Seven spin-½ electrons on Haldane's sphere at 2l = 5 with V₀, V₁, V₂ and V₃ repulsion, total spin 3/2

N = 7 spin-½ electrons share the 6 orbitals of one Landau level on a sphere, a finite shell with l = 5/2. That is one flux quantum below the value 2l = N − 1 of the ferromagnetic ν = 1 state. With n_m the number of pairs of angular momentum 2l − m (spin triplets for odd m, singlets otherwise), and Haldane's pseudopotentials V_m as coefficients,
H = n₀ + 0.6 n₁ + 0.4 n₂ + 0.2 n₃.
Bound the lowest energy E with total spin S = 3/2.

Bounds are rounded outwards (lower ones down, upper ones up), and the certificate's constant down. Gaps come from the printed numbers.

The 6 numbers n_m ≥ 0 sum to 21, of which S(S + 1)/2 + 3N(N − 2)/8 = 15 are triplets. Spread evenly over the pair states they give 10.343, the mean energy of all 84 states with S = S_z = 3/2. The best S = 3/2 vector in 12 occupation states (6 ms) gives E ≤ 9.592. Gaps to the upper bound are given as shares of the 0.751 gained below that mean.

Minimizing ⟨H⟩ over mean n_m, under conditions that every state obeys, bounds E from below. The rank-k density multipole has the square G_k = 7 + 2 Σ R_k(m) n_m ≥ 0, where the 6j symbol in R_k(m) = 6(−1)^m{5/2 5/2 5−m; 5/2 5/2 k} makes it a polynomial in x = (5 − m)(6 − m)/17.5 − 1: R₁ = x, R₂ = (105 x² + 6 x − 35)/64. The spin density gives G′_k = 21 + 2 (Σ_triplet − 3 Σ_singlet) R_k n_m ≥ 0. The five holes form h_m = n_m − (1/6) w_m ≥ 0 pairs in a channel of w_m states, so n₀ ≥ 11/6, n₁ ≥ 9/2, n₂ ≥ 7/6 and so on.
With G₁ alone, the minimum 8.827 has n₁ ≈ 14.71, n₄ = 6 and n₅ = 0.2875, where R₁ ≈ 0.143, −0.886, −1.000 and G₁ = 0.
With G₁, …, G₃ alone, the minimum 9.268 has n₀ ≈ 1.11, n₁ ≈ 11.06, n₂ ≈ 1.84, n₃ ≈ 3.94 and n₄ = 64/21, where R₃ ≈ 0.119, −0.452, 0.376, 0.414, −0.314 and G₁ = G₂ = G₃ = 0.
Each row gives the bound, and the multipole that its minimum violates most (relative to its constant term), both from unrounded n_m.
conditions | E ≥ | gap | worst multipole | time
G_k, k ≤ 1 | 8.827 | 102% | G₃ = −11 | <1 ms
G_k, k ≤ 2 | 8.827 | 102% | G₃ = −11 | <1 ms
G_k, k ≤ 3 | 9.268 | 43% | all ≥ 0 | <1 ms
all G_k, G′_k | 9.268 | 43% | all ≥ 0 | <1 ms
+ holes | 9.339 | 34% | all ≥ 0 | <1 ms

A rounded certificate for the full linear program subtracts
0.2973 G₁ + 0.0436 G₃ + 0.0109 h₀ + 0.1273 h₅ + 0.0005 (triplets − 15)
from H, leaving the constant −2.29517 and pair energies ≥ 0.55400. So E ≥ 21·0.55400 − 2.29517 ≥ 9.338. The best trial state's excess of 0.254 over that sits, by unrounded values, in G₁ (50%), G₃ (32%) and h₅ (17%), with the other 1% in smaller terms. The unrounded certificate, which isn't printed, proves the stronger 9.339.

For cubic O, O†O + OO† has no three-body part, so it constrains the n_m too. Its positivity for O = a†a†a† (T1: 10 blocks up to 2×2, 10 ms) gives 9.382 (gap 28%). Adding O = a†a†a (T2: 15 blocks up to 6×6, 20 ms) gives 9.419 (gap 23%). In all, 9.419 ≤ E ≤ 9.592, with the lower bound from the run with T2, whose own certificate isn't printed.

The mean n_m at each optimum, and the structure factor from all the unrounded n_m (uncertified):
m | x | spread evenly | linear program | + T1, T2 | best trial
0 | 0.71 | 3.14 | 1.83 | 1.83 | 1.91
1 | 0.14 | 9.00 | 10.19 | 9.74 | 9.58
2 | −0.31 | 2.00 | 1.33 | 2.07 | 2.54
3 | −0.66 | 5.00 | 4.31 | 4.58 | 4.59
4 | −0.89 | 0.86 | 2.84 | 2.09 | 1.55
5 | −1.00 | 1.00 | 0.50 | 0.69 | 0.83
G_k/7 for k = 1, …, 5, linear program: 0, 0.37, 0, 0.11, 0.97.
+ T1, T2: 0.00, 0.27, 0.18, 0.27, 0.77.
Best trial: 0.06, 0.19, 0.27, 0.40, 0.63.

The same conditions, spin by spin:
S | E ≥ | E ≤
1/2 | 9.411 | 9.445
3/2 | 9.419 | 9.592
5/2 | 9.500 | 9.767
The ground state must have S = 1/2 or 3/2. A Zeeman term −B S_z forces S = 5/2 when B > 0.348, and can't when 0 ≤ B < 0.027.